Choosing moments to bound the energy of [16]annulene in the Hubbard model

The molecule is C₁₆H₁₆, with the SMILES C1=CC=CC=CC=CC=CC=CC=CC=C1. Its 16 carbons, numbered in that order, have one π orbital each, and the 16 bonds are 1–2–…–16 and 1–16. The Hamiltonian is H = −t Σ hᵢⱼ + U Σ nᵢ↑nᵢ↓, where hᵢⱼ = Σσ (c†ᵢσ cⱼσ + h.c.) hops along a bond. Here t = 1 and U = 3, so energies are in units of t.

E₀ is the lowest energy of this finite lattice model with 16 π electrons. Which of 10 families of constraints raise a lower bound on it most cheaply?

Bounds are rounded outwards (lower ones down, upper ones up). Unless stated otherwise, gaps and percentages come from the printed numbers.

The Hückel levels are ±2, ±1.848 (twice), ±1.414 (twice), ±0.765 (twice) and 0 (twice), so 16 free electrons leave an open shell, with two in the two orbitals at 0, at a total of −20.11. With the interaction, the best determinant found, which breaks spin symmetry with |n↑ − n↓| up to 0.62, gives E₀ ≤ −9.521, and a matrix-product state of bond dimension 200 gives E₀ ≤ −11.056. Their difference, 1.535, serves as the correlation energy.

A ground state makes the matrix ⟨A†B⟩ positive semidefinite for A, B in any list of operators, and has ⟨A†(Σnᵢ − 16)⟩ = 0, so the least ⟨H⟩ under these conditions is a lower bound. The first list has 1, cᵢσ, nᵢ, nᵢ↑nᵢ↓, cᵢ↑cᵢ↓, the spins Sᵢ and their adjoints. Averaging over spin rotations, particle–hole conjugation and the 32 permutations of the atoms that preserve H leaves 37 unknown moments, and the bound is −20.110, which up to rounding is no better than dropping the interaction. No state has the optimal moments found. They make atom 1 empty, single and double with probabilities p₀ = 0.000, p₁ = 1.000 and p₂ = 0.000, for which Cauchy–Schwarz limits √(⟨h₁₂⟩² + ⟨h₁,₁₆⟩²) to √(8p₁)(√p₀ + √p₂) = 0.00, yet they have √(1.257² + 1.257²) = 1.78.

At atom 1 the equations of motion are
  [c₁↑, H] = −c₂↑ − c₁₆↑ + 3n₁↓c₁↑,
  [n₁↓c₁↑, H] = 3n₁↓c₁↑ − (n₁↓c₂↑ − S⁻₁c₂↓ + c†₂↓c₁↑c₁↓) − (n₁↓c₁₆↑ − S⁻₁c₁₆↓ + c†₁₆↓c₁↑c₁↓).
They suggest some of these 10 candidates, each taken together with adjoints, spin-rotated images and i ↔ j:
- Hubbard operators: nᵢ↓cᵢ↑ on the 16 atoms
- hops: Σσ c†ᵢσ cⱼσ on the 16 bonds
- spin-flip hops: c†ᵢ↑cⱼ↓ on the 16 bonds
- spin-dressed electrons: Sᶻᵢcⱼ↑ + S⁻ᵢcⱼ↓ on the 16 bonds
- charge-dressed electrons: nᵢcⱼ↑ on the 16 bonds
- electron triples: cᵢ↑cᵢ↓cⱼ↑ on the 16 bonds
- spin-dressed Hubbard operators: Sᶻᵢ(nⱼ↓ − ½)cⱼ↑ + S⁻ᵢ(nⱼ↑ − ½)cⱼ↓ on the 16 bonds
- distant spin dressings: Sᶻᵢcₖ↑ + S⁻ᵢcₖ↓ on the 16 pairs i, k two bonds apart
- distant pairs: cᵢσ cₖσ′ on the 16 pairs i, k two bonds apart
- three-site density matrices: ρ ⪰ 0 on the 16 connected triples

Each round tries every candidate left. The table gives the share of the remaining gap that it closes, and in brackets the moments that it adds. Of those that close at least 2% and a third of the round's largest share, the best per added moment is kept. A row ends when its family is kept. We stop after six rounds. Figures for sets whose bounds aren't printed use unrounded values.

candidate | round 1 | round 2 | round 3 | round 4 | round 5 | round 6
Hubbard operators | 85% (8)
hops | 43% (23) | 0% (23) | 0% (23) | <0.1% (20) | 0% (20) | 0% (20)
spin-flip hops | 0% (16) | 0% (16) | 7% (16) | 0% (14) | 0% (14) | 3% (14)
spin-dressed electrons | 0% (19) | 49% (25)
charge-dressed electrons | 53% (19) | 14% (25) | 2% (38) | 5% (35) | 4% (48) | 7% (60)
electron triples | 0% (13) | 0% (12) | 0% (12) | <0.1% (10) | 0% (10) | 0% (10)
spin-dressed Hubbard operators | 0% (20) | 20% (25) | 11% (38) | 16% (35)
distant spin dressings | 0% (19) | 29% (26) | 22% (40) | 8% (39) | 21% (51)
distant pairs | 0% (25) | 0% (24) | 7% (24) | 0% (23) | 0% (23) | 0% (22)
three-site density matrices | 73% (24) | 14% (22) | 16% (19)

round | added | moments | largest block | seconds for the kept set | E₀ ≥ | gap/correlation energy
1 | Hubbard operators | 45 | 8 | 0.1 | −12.439 | 90%
2 | spin-dressed electrons | 70 | 16 | 0.1 | −11.755 | 46%
3 | three-site density matrices | 89 | 16 | 0.2 | −11.644 | 38%
4 | spin-dressed Hubbard operators | 124 | 24 | 0.3 | −11.551 | 32%
5 | distant spin dressings | 175 | 32 | 0.4 | −11.445 | 25%
6 | spin-flip hops | 189 | 32 | 0.5 | −11.435 | 25%

The spin-dressed electrons work together with the Hubbard operators: they raise the bound by under 0.001 in round 1, but by 0.684 in round 2. Once the Hubbard operators are in, the gain from three-site density matrices falls from 6.578 to 0.190. Leaving one family out of the final set multiplies its gap by 1.41 (Hubbard operators), 1.34 (spin-dressed electrons), 1.11 (three-site density matrices), 1.37 (spin-dressed Hubbard operators), 1.31 (distant spin dressings) and 1.03 (spin-flip hops).

Here are some uncertified moments of the optima found, beside the symmetry-averaged trial state's. Spin correlations are left out where the energy needn't fix them yet.

moment | round 1 | round 2 | round 6 | trial state
⟨n₁↑n₁↓⟩ | 0.111 | 0.121 | 0.129 | 0.132
⟨h₁₂⟩ | 1.111 | 1.097 | 1.103 | 1.086
⟨S₁·S₂⟩ | – | −0.352 | −0.306 | −0.285

With the multipliers checked in interval arithmetic, the families kept give −11.435 ≤ E₀ ≤ −11.056. For other values of U, here is the bracket with the first list and Hubbard operators, and the share of it that one more family closes.

U | 1 | 2 | 4 | 8 | 16
E₀ ≤ | −16.449 | −13.437 | −9.206 | −5.263 | −2.744
E₀ ≥ | −16.955 | −14.437 | −10.842 | −6.913 | −3.830
hops | 0% | 0% | 0% | 0% | 0%
spin-flip hops | 0% | 0% | 0% | 0% | 0%
spin-dressed electrons | 45% | 49% | 49% | 50% | 53%
charge-dressed electrons | 6% | 11% | 15% | 18% | 15%
electron triples | 0% | 0% | 0% | 0% | 0%
spin-dressed Hubbard operators | 8% | 14% | 26% | 49% | 56%
distant spin dressings | 35% | 31% | 26% | 19% | 10%
distant pairs | 0% | 0% | 0% | 0% | 0%
three-site density matrices | 4% | 9% | 19% | 41% | 59%